A massless particle in the Morse potential: local-energy bounds for a nonlocal operator

In the continuum in three dimensions (ħ = c = 1), H = |p| + V(r), where |p| = √(−∇²) and V = 20(5e^(−2r) − 2e^(−r)). Bound the lowest level E for ℓ = 0, ℓ = 1 and ℓ = 3. Gaps are relative to the binding energy.

Bounds are rounded outwards (lower ones down, upper ones up). Gaps come from the printed numbers.

Dividing out r^ℓ turns each sector into the radial problem in D = 3 + 2ℓ dimensions. The kernel of |p| is negative off the diagonal, so Barta's inequality survives: E ≥ inf L, with L = V + (|p|ψ)/ψ, for any positive ψ. Take ψ = z^h Q(z), with z = a²/(a² + r²), h = (D + 1)/2 and a polynomial Q. Since z^h is the Poisson kernel, |p| acts on it by a derivative in a, and further derivatives give |p|z^(h+j) = z^h Tⱼ(z)/a, with T₀ = 2hz − 1 and Tⱼ₊₁ = Tⱼ + [Tⱼ/2 − (1 − z)(hTⱼ + zTⱼ′)]/(h + j). For each number of terms, a is chosen anew and linear programs choose Q, which is rounded to integers, and interval arithmetic proves each infimum. The tables show L at a few radii, the Ritz upper bound from the same functions, and the gap between the two bounds.

For ℓ = 0, D = 3, and the recursion starts with T₀ = −1 + 4z, T₁ = −1/4 − 2z + 6z², T₂ = −1/8 − z/2 − 3z² + 8z³ and T₃ = −5/64 − z/4 − 3z²/4 − 4z³ + 10z⁴.
- a = 2.5 and Q = 1 give L = V + (−2 + 8z)/5 ≥ −3.28, tightest at r ≈ 1.7. This ψ has ⟨|p|⟩ = 3/5 and ⟨V⟩ ≈ −1.3505.
- a = 1.5 and Q = 64 − 63z give L = V + (−193 + 1528z − 1512z²)/(6Q) ≥ −3.12, tightest at r ≈ 1.7.
- a = 1.2 and Q = 6 − 16z + 11z² give L = V + (−135 + 2020z − 5160z² + 3520z³)/(48Q) ≥ −2.93, tightest at r ≈ 1.7.
- a = 1.5 and Q = 1 + 30z − 76z² + 47z³ give L = V + (−171 − 1904z + 23856z² − 50944z³ + 30080z⁴)/(96Q) ≥ −2.8, tightest at r ≈ 1.7.
- a = 2.5 and Q = 1 + 198z − 1425z² + 3775z³ − 4158z⁴ + 1614z⁵ give L ≥ −2.56, tightest at r ≈ 1.7 and 2.9.
terms | L(0.4) | L(1) | L(2) | L(5) | L(10) | lower | upper | gap | lower bound's time
1 | 19.28 | −0.20 | −3.01 | −0.34 | −0.31 | −3.28 | −0.750 | 104% | 5 ms
2 | 15.41 | −0.04 | −2.93 | −0.48 | −0.43 | −3.12 | −1.988 | 47% | 80 ms
3 | 20.96 | −2.07 | −2.73 | −0.43 | −0.39 | −2.93 | −2.149 | 32% | 0.1 s
4 | 20.61 | −1.73 | −2.67 | −0.94 | −1.30 | −2.8 | −2.337 | 19% | 0.1 s
6 | 19.62 | −2.21 | −2.48 | −0.06 | −0.28 | −2.56 | −2.414 | 6.0% | 1.2 s
With up to eight terms Ritz reaches −2.422, which leaves a gap of 5.7% of the binding energy, itself about 2.43.

For ℓ = 1, D = 5, and the recursion starts with T₀ = −1 + 6z, T₁ = −1/6 − 2z + 8z², T₂ = −1/16 − 3z/8 − 3z² + 10z³ and T₃ = −1/32 − 3z/20 − 3z²/5 − 4z³ + 12z⁴.
- a = 2.5 and Q = 1 give L = V + (−2 + 12z)/5 ≥ −2.73, tightest at r ≈ 1.7. This ψ has ⟨|p|⟩ = 1 and ⟨V⟩ ≈ −2.40197.
- a = 1.2 and Q = 12 − 34z + 25z² give L = V + (−1895 + 31350z − 83280z² + 60000z³)/(288Q) ≥ −2.45, tightest at r ≈ 1.8.
- a = 1.5 and Q = 1 + 27z − 73z² + 48z³ give L = V + (−195 − 2226z + 32496z² − 73760z³ + 46080z⁴)/(120Q) ≥ −2.35, tightest at r ≈ 1.8.
- a = 2 and Q = 64 − 621z + 2319z² − 3716z³ + 2577z⁴ − 615z⁵ give L ≥ −2.161, tightest at r ≈ 1.7 and 2.9.
- With two terms the search removed under 15% of the error, so no bound is listed.
terms | L(0.4) | L(1.2) | L(2) | L(5) | L(12) | lower | upper | gap | lower bound's time
1 | 20.06 | −1.43 | −2.52 | −0.18 | −0.30 | −2.73 | −1.401 | 64% | 5 ms
3 | 23.60 | −1.70 | −2.35 | −0.41 | −0.47 | −2.45 | −1.931 | 25% | 0.2 s
4 | 23.39 | −1.75 | −2.28 | −0.86 | −1.32 | −2.35 | −2.017 | 16% | 0.3 s
6 | 22.55 | −1.980 | −2.125 | 0.078 | −0.052 | −2.161 | −2.0710 | 4.3% | 0.9 s
With up to eight terms Ritz reaches −2.0792, which leaves a gap of 3.9% of the binding energy, itself about 2.08.

For ℓ = 3, D = 9, and the recursion starts with T₀ = −1 + 10z, T₁ = −1/10 − 2z + 12z², T₂ = −1/40 − z/4 − 3z² + 14z³ and T₃ = −1/112 − z/14 − 3z²/7 − 4z³ + 16z⁴.
- a = 2 and Q = 1 give L = V + (−1 + 10z)/2 ≥ −1.63, tightest at r ≈ 1.8. This ψ has ⟨|p|⟩ = 9/4 and ⟨V⟩ ≈ −3.0271.
- a = 1.5 and Q = 9 − 23z + 15z² give L = V + (−283 + 5290z − 12840z² + 8400z³)/(60Q) ≥ −1.44, tightest at r ≈ 1.8.
- a = 1.5 and Q = 1 + 21z − 66z² + 50z³ give L = V + (−531 − 5340z + 120000z² − 314720z³ + 224000z⁴)/(420Q) ≥ −1.37, tightest at r ≈ 2.0.
- a = 2 and Q = 71 − 706z + 2760z² − 4717z³ + 3565z⁴ − 962z⁵ give L ≥ −1.243, tightest at r ≈ 1.8 and 2.9.
- With two terms the search removed under 15% of the error, so no bound is listed.
terms | L(0.4) | L(1.2) | L(2.5) | L(5) | L(12) | lower | upper | gap | lower bound's time
1 | 22.43 | 0.20 | −1.16 | −0.08 | −0.37 | −1.63 | −0.777 | 70% | 5 ms
3 | 26.43 | −0.77 | −1.04 | −0.10 | −0.39 | −1.44 | −1.148 | 24% | 0.1 s
4 | 26.43 | −1.22 | −1.17 | −0.60 | −1.07 | −1.37 | −1.170 | 17% | 0.2 s
6 | 25.40 | −1.214 | −1.217 | 0.396 | −0.036 | −1.243 | −1.2100 | 2.7% | 0.8 s
With up to eight terms Ritz reaches −1.2117, which leaves a gap of 2.6% of the binding energy, itself about 1.21.

The step from ℓ = 0 to ℓ = 1 is between 0.26 and 0.49.